Building a superpotential for the Deutsch potential in two dimensions, one function at a time

In the continuum in two dimensions, H = −½∇² + V(r) in atomic units, with V(r) = −(1 − e^(−0.1r))/r. Bound the lowest level E with m = 0 and with |m| = 1 by factorizing H. Errors are relative to the binding energy.

Bounds are rounded outwards (lower ones down, upper ones up). Errors come from the printed numbers, unless stated otherwise.

For m = 0 and any φ(r), let A = d/dr − 1/(2r) + φ. On reduced radial functions H = ½A†A + L, where L = V + ½(φ′ + φ/r − φ²), so E ≥ inf L (Barta), as A†A ≥ 0. If the solution of Au = 0 has a finite norm and energy, it gives the upper bound ⟨L⟩. Maximizing inf L is a convex problem. Of 27 candidate terms, each step adds the one that does best and can be rounded and proved in interval arithmetic, with near ties going to the shorter formula. A few of the others, picked by rank, are compared with it, using unrounded and uncertified optima. The tables give each step's bounds, L at a few radii, and the time to round and prove the lower bound. Errors are measured from the middle of the node count's interval.

1. Alone, r e^(−0.05r) leaves an error of 4.0%. Using r/√(25 + r²) instead would make it 1.1 times as large, and using r/(100 + r²) instead would make it 1.3 times as large. With φ = 0.032r e^(−0.05r), L = −1/r + 0.032e^(−0.05r) − 0.0008r e^(−0.05r) + e^(−0.1r)/r − 0.000512r²e^(−0.1r) ≥ −0.0683, tightest at r ≈ 13.
2. Adding r/√(100 + r²) removes 92% of the error. That gain would be 99% as large with r e^(−0.5r), 91% with 1/(20 + r) and under 1% with 1/r. With φ = 0.063r e^(−0.05r) − 0.2875r/√(100 + r²), L = −1/r + 0.063e^(−0.05r) − 0.001575r e^(−0.05r) + e^(−0.1r)/r − 0.0019845r²e^(−0.1r) − 0.2875/√(100 + r²) + 0.0181125r²e^(−0.05r)/√(100 + r²) − 0.041328125r²/(100 + r²) + 0.14375r²/(100 + r²)^(3/2) ≥ −0.06585, tightest at r ≈ 3.0 and 11.
3. Adding r e^(−0.0025r²) removes 35% of the error. That gain would be 61% as large with r/(400 + r²), under 1% with 1/√r and under 1% with a constant. With φ = 0.06r e^(−0.05r) − 0.215r/√(100 + r²) − 0.00427r e^(−0.0025r²), φ′ = 0.003(20 − r)e^(−0.05r) − 21.5/(100 + r²)^(3/2) + 0.00002135(r² − 200)e^(−0.0025r²) and L ≥ −0.06578, tightest at r ≈ 0, 5.0 and 9.5.
4. Adding r/√(25 + r²) removes 84% of the error. That gain would be 97% as large with r/(25 + r²). With φ = 0.0675r e^(−0.05r) − 0.135r/√(100 + r²) − 0.0139r e^(−0.0025r²) − 0.02747r/√(25 + r²), φ′ = 0.003375(20 − r)e^(−0.05r) − 13.5/(100 + r²)^(3/2) + 0.0000695(r² − 200)e^(−0.0025r²) − 0.68675/(25 + r²)^(3/2) and L ≥ −0.065671, tightest at r ≈ 2.9 and 8.5.
5. Adding r/√(4 + r²) removes 78% of the error. That gain would be 91% as large with r/(4 + r²). With φ = 0.072r e^(−0.05r) − 0.1755r/√(100 + r²) − 0.01381r e^(−0.0025r²) − 0.02382r/√(25 + r²) − 0.00266r/√(4 + r²), φ′ = 0.0036(20 − r)e^(−0.05r) − 17.55/(100 + r²)^(3/2) + 0.00006905(r² − 200)e^(−0.0025r²) − 0.5955/(25 + r²)^(3/2) − 0.01064/(4 + r²)^(3/2) and L ≥ −0.0656543, tightest at r ≈ 1.4, 4.1 and 8.2.

A validated node count gives −0.06564971 < E < −0.06564970.
step | lower | error | upper | error | L(0.5) | L(2.7) | L(5.8) | L(10) | L(20) | time
1 | −0.0683 | 4.0% | u ∉ L² | – | −0.0668 | −0.0644 | −0.0651 | −0.0675 | −0.0651 | 10 ms
2 | −0.06585 | 0.31% | u ∉ L² | – | −0.06568 | −0.06584 | −0.06566 | −0.06579 | −0.06066 | 40 ms
3 | −0.06578 | 0.20% | u ∉ L² | – | −0.06560 | −0.06567 | −0.06577 | −0.06577 | −0.06167 | 60 ms
4 | −0.065671 | 0.032% | u ∉ L² | – | −0.065455 | −0.065670 | −0.065654 | −0.065662 | −0.065642 | 0.1 s
5 | −0.0656543 | 0.0070% | u ∉ L² | – | −0.0655998 | −0.0656523 | −0.0656535 | −0.0656525 | −0.065490 | 0.2 s

Refitting without one term multiplies the final unrounded error by 66 (r e^(−0.05r)), 19 (r/√(100 + r²)), 36 (r e^(−0.0025r²)), 22 (r/√(25 + r²)) and 4.8 (r/√(4 + r²)). At step 2 the dual optimum (uncertified), the lowest-energy distribution that these terms can't rule out, puts probabilities 0.5768 and 0.4232 at r ≈ 2.911 and 11.43. Its ⟨r⟩ ≈ 6.52 and ⟨V⟩ ≈ −0.0753 compare with the true 6.38 and −0.0752.

For |m| = 1, L = V + ½(φ′ + 3φ/r − φ²).

1. Alone, r e^(−0.05r) leaves an error of 2.5%. Using r/√(25 + r²) instead would make it 2.6 times as large, and using a constant instead would make it 4.1 times as large. With φ = 0.0257r e^(−0.05r), L = −1/r + 0.0514e^(−0.05r) − 0.0006425r e^(−0.05r) + e^(−0.1r)/r − 0.000330245r²e^(−0.1r) ≥ −0.0488, tightest at r ≈ 14.
2. Adding r e^(−0.0025r²) removes 55% of the error. That gain would be 59% as large with e^(−0.5r). With φ = 0.04r e^(−0.05r) − 0.0113r e^(−0.0025r²), L = −1/r − 0.0226e^(−0.0025r²) + 0.00002825r²e^(−0.0025r²) − 0.000063845r²e^(−0.005r²) + 0.08e^(−0.05r) − 0.001r e^(−0.05r) + 0.000452r²e^(−0.0025r(20 + r)) + e^(−0.1r)/r − 0.0008r²e^(−0.1r) ≥ −0.04814, tightest at r ≈ 11.
3. Adding r/√(25 + r²) removes 74% of the error. That gain would be 90% as large with r e^(−0.0004r²). With φ = 0.0442r e^(−0.05r) − 0.0111r e^(−0.0025r²) − 0.0339r/√(25 + r²), φ′ = 0.00221(20 − r)e^(−0.05r) + 0.0000555(r² − 200)e^(−0.0025r²) − 0.8475/(25 + r²)^(3/2) and L ≥ −0.04775, tightest at r ≈ 1.5, 11 and 23.

A validated node count gives −0.047611 < E < −0.047610.
step | lower | error | upper | error | L(3) | L(6.8) | L(11) | L(17) | L(30) | time
1 | −0.0488 | 2.5% | u ∉ L² | – | −0.0460 | −0.0468 | −0.0484 | −0.0482 | −0.0393 | 10 ms
2 | −0.04814 | 1.1% | u ∉ L² | – | −0.04443 | −0.04726 | −0.04814 | −0.04764 | −0.04714 | 20 ms
3 | −0.04775 | 0.29% | u ∉ L² | – | −0.04754 | −0.04747 | −0.04774 | −0.04756 | −0.04658 | 70 ms

At step 3 the dual optimum (uncertified), the lowest-energy distribution that these terms can't rule out, puts probabilities 0.072, 0.819 and 0.109 at r ≈ 1.46, 10.9 and 23.6. Its ⟨r⟩ ≈ 11.6 and ⟨V⟩ ≈ −0.0608 compare with the true 11.7 and −0.0606.